Weighted cluster bounds for the Hubbard model on the simple cubic lattice at n = 5/6

Spin-½ electrons move on an infinite three-dimensional lattice. The bond vectors, in the lattice basis, are (1,0,0), (0,1,0), (0,0,1). Each site has six bonds.

  H = −Σ_bonds t T_ij + Σ_sites U d_i,

with T_ij = Σ_σ (c†_iσ c_jσ + h.c.), n_i = n_i↑ + n_i↓ and d_i = n_i↑ n_i↓. Here t = 1 and U = 5. There are n = 5/6 electrons per site, and e is the ground-state energy per site. How well do clusters of 2 to 8 sites, and stars, bound e from below?

Bounds are rounded outwards (lower ones down, upper ones up), and levels are rounded down unless marked “about”. Unless stated otherwise, gaps and percentages come from the printed numbers.

Single bonds. Sharing each site's terms equally among its bonds writes H as a sum of two-site operators h.
  3 per cell: h = −T_12 + (5/6)(d_1 + d_2). Its covalent and even ionic singlets form [[0, −2], [−2, 5/6]]. With N = 0 to 4 electrons the lowest levels are 0, −1, 5/12 − (1/12)√601 ≥ −1.6263, −1/6 and 5/3.
A bond holds N = 5/3 on average, and the cheapest mixture has N = 1 and 2, with weights 1/3 and 2/3, so e ≥ 3 × [1/3 × (−1) + 2/3 × (−1.6263)] = −4.2526.

Stars. Give each site its own terms, with μ = 1.5, and half of each of its bonds. Its neighbours then enter through a single orbital 2, with hopping ½√(Σt²).
  Σt² = 6 × 1², so h = −√1.5 T_12 + 5 d_1 − 1.5 n_1, with lowest levels 0, −0.75 − 0.25√33 ≥ −2.1862, −3.0693, 0.25 − 0.25√73 ≥ −1.8861 and 2 for N = 0 to 4.
So e ≥ −3.0693 + 1.5 × 5/6 = −1.8193.

Upper bounds come from trial states. Uncorrelated sites, filled at random so as to minimize just the on-site terms, have energy 0. A Hartree–Fock state in a doubled cell (local spins up to 0.18, hardly any net spin) gives e ≤ −1.1008. Separate rods holding 2/3 of the bonds, in matrix-product states of bond dimension 50, give e ≤ −0.9276. A gap is the distance from a lower bound to −1.1008, relative to the energy 1.1008 gained over the uncorrelated sites.

Anderson's clusters. Averaging a ground state over the lattice's symmetries keeps its energy and gives equivalent terms equal means. So if a cluster operator h has the same total coefficient, for each type of term, as one cell of H − μ Σ n_i, then e − (5/6)μ = ⟨h⟩, which is at least the lowest level λ of h over all sectors of particle number and Sᶻ. Each bound has its own best μ, and a cluster's means refer to a mixture of the lowest states of h with the right density. The table gives the lower bound on e when each total is shared equally, and when the shares are optimized. Sites are named by position, so 100 is the site at (1,0,0).
row | sites | shape | bonds | largest sector | equal weights | optimized | gap | seconds
(a) | 000 001 010 | path | 2 | 9 | −3.5152 | −3.4522 | 214% | <0.1
(b) | 000 001 010 011 | 4-ring | 4 | 36 | −2.4115 | −2.4115 | 119% | <0.1
(c) | 000 001 010 100 | star | 3 | 36 | −2.8693 | −2.7398 | 149% | <0.1
(d) | 000 001 010 011 100 | 4-ring, one dangling site | 5 | 100 | −2.6021 | −2.3786 | 116% | 0.1
(e) | 001 010 011 012 021 | star | 4 | 100 | −2.5291 | −2.3156 | 110% | <0.1
(f) | 000 001 010 011 100 101 | two 4-rings | 7 | 400 | −2.4058 | −2.3035 | 109% | 0.3
(g) | 001 010 011 012 021 111 | star | 5 | 400 | −2.2825 | −2.0273 | 84% | 0.4
(h) | 000 001 010 011 100 101 110 | three 4-rings | 9 | 1225 | −2.2943 | −2.2167 | 101% | 0.8
(i) | 011 101 110 111 112 121 211 | star | 6 | 1225 | −2.1015 | −1.8170 | 65% | 2
(j) | 000 001 010 011 100 101 110 111 | six 4-rings | 12 | 4900 | −1.9982 | −1.9982 | 82% | 2
(k) | 011 012 101 110 111 112 121 211 | 4-ring, four dangling sites | 8 | 4900 | −2.2495 | −1.8170 | 65% | 10
With equal weights (d), (e), (h) and (k) each lose to some smaller cluster. Optimized, (i) with 7 sites beats every equal-weight row. At equal size, optimized (e) beats (d), (g) beats (f), (i) beats (h) and (k) beats (j) despite having fewer bonds.

Number the sites as listed, from 1. Row (a) has bonds 12 13. Its optimized weights, at μ = 0.94, round to
  h = −3(T_12 + T_13)/2 + 3.24 d_1 + 1.76(d_2 + d_3)/2 − 0.44 n_1 − 0.5(n_2 + n_3)/2.
With 0, 1, 2, … electrons the lowest levels are about 0.00, −2.47, −4.235, −4.236, −3.78, −0.98, 3.12. The proved minimum gives e ≥ −4.2362 + 0.94 × 5/6 ≥ −3.4529. A separate certificate, not shown, has less rounded coefficients, and its own minimum over all particle numbers gives −3.4522.

Row (f) has bonds 12 13 15 24 26 34 56. Its optimized weights, at μ = 0.87, round to
  h = −0.71 T_12 − 1.8(T_13 + T_15 + T_24 + T_26)/4 − 0.49(T_34 + T_56)/2 + 2.9(d_1 + d_2)/2 + 2.1(d_3 + d_4 + d_5 + d_6)/4 − 0.71(n_1 + n_2)/2 − 0.16(n_3 + n_4 + n_5 + n_6)/4.
The levels are about 0.00, −1.42, −2.55, −2.80, −2.97, −3.028, −3.028, −2.52, −1.98, −1.29, −0.59, 1.16, 3.26. The proved minimum gives e ≥ −3.0285 + 0.87 × 5/6 = −2.3035.

Row (g) has bonds 13 23 34 35 36. Its optimized weights, at μ = 1.32, round to
  h = −3(T_13 + T_23 + T_34 + T_35 + T_36)/5 + 5 d_3 − 1.32 n_3.
The levels are about 0.00, −2.16, −3.127, −3.127, −3.127, −3.127, −3.127, −3.127, −3.127, −3.127, −3.127, −1.76, 2.36. The proved minimum gives e ≥ −3.1273 + 1.32 × 5/6 = −2.0273.

Row (i) has bonds 14 24 34 45 46 47. In its certificate, at μ = 1.33, h is the sum over rows of the coefficient times the average of the operators.
operators | equal share | mean at equal shares (uncertified) | optimized coefficient, rounded
d_i, total 5:
  d_1, d_2, d_3, d_5, d_6, d_7 | 6/7 | 0.03 | 0
  d_4 | 1/7 | 0.19 | 5
n_i, total −1.33:
  n_1, n_2, n_3, n_5, n_6, n_7 | 6/7 | 0.82 | 0
  n_4 | 1/7 | 0.93 | −1.33
The terms that leave no choice add −3(T_14 + T_24 + T_34 + T_45 + T_46 + T_47)/6.
The levels are about 0.00, −2.06, −2.925, −2.925, −2.925, −2.925, −2.925, −2.925, −2.925, −2.925, −2.925, −2.925, −2.925, −1.70, 2.34. The proved minimum gives e ≥ −2.9254 + 1.33 × 5/6 ≥ −1.8171. Keeping more decimals of the minimum gives −1.8170. Equal weights let ⟨d_4⟩ exceed ⟨d_1⟩ by 0.16, and the optimum brings both to about 0.07.

Reweighting (i) gains 0.2845, or 28% of its gap at equal weights. By the unrounded bounds of separate runs, reweighting only d_i gives 63% of that gain and only n_i gives 4%.

The gap 0.7162 of (i) splits among the terms of H by the difference of their uncertified means:
term | coefficient per site | mean in the bound | in the best trial state | part of the gap
T_ij | −3 | 0.72906 | 0.60323 | 0.377
d_i | 5 | 0.07404 | 0.14178 | 0.339

Result: −1.8170 ≤ e ≤ −1.1008, a gap of 65%. The lower bound comes from row (i), as worked above.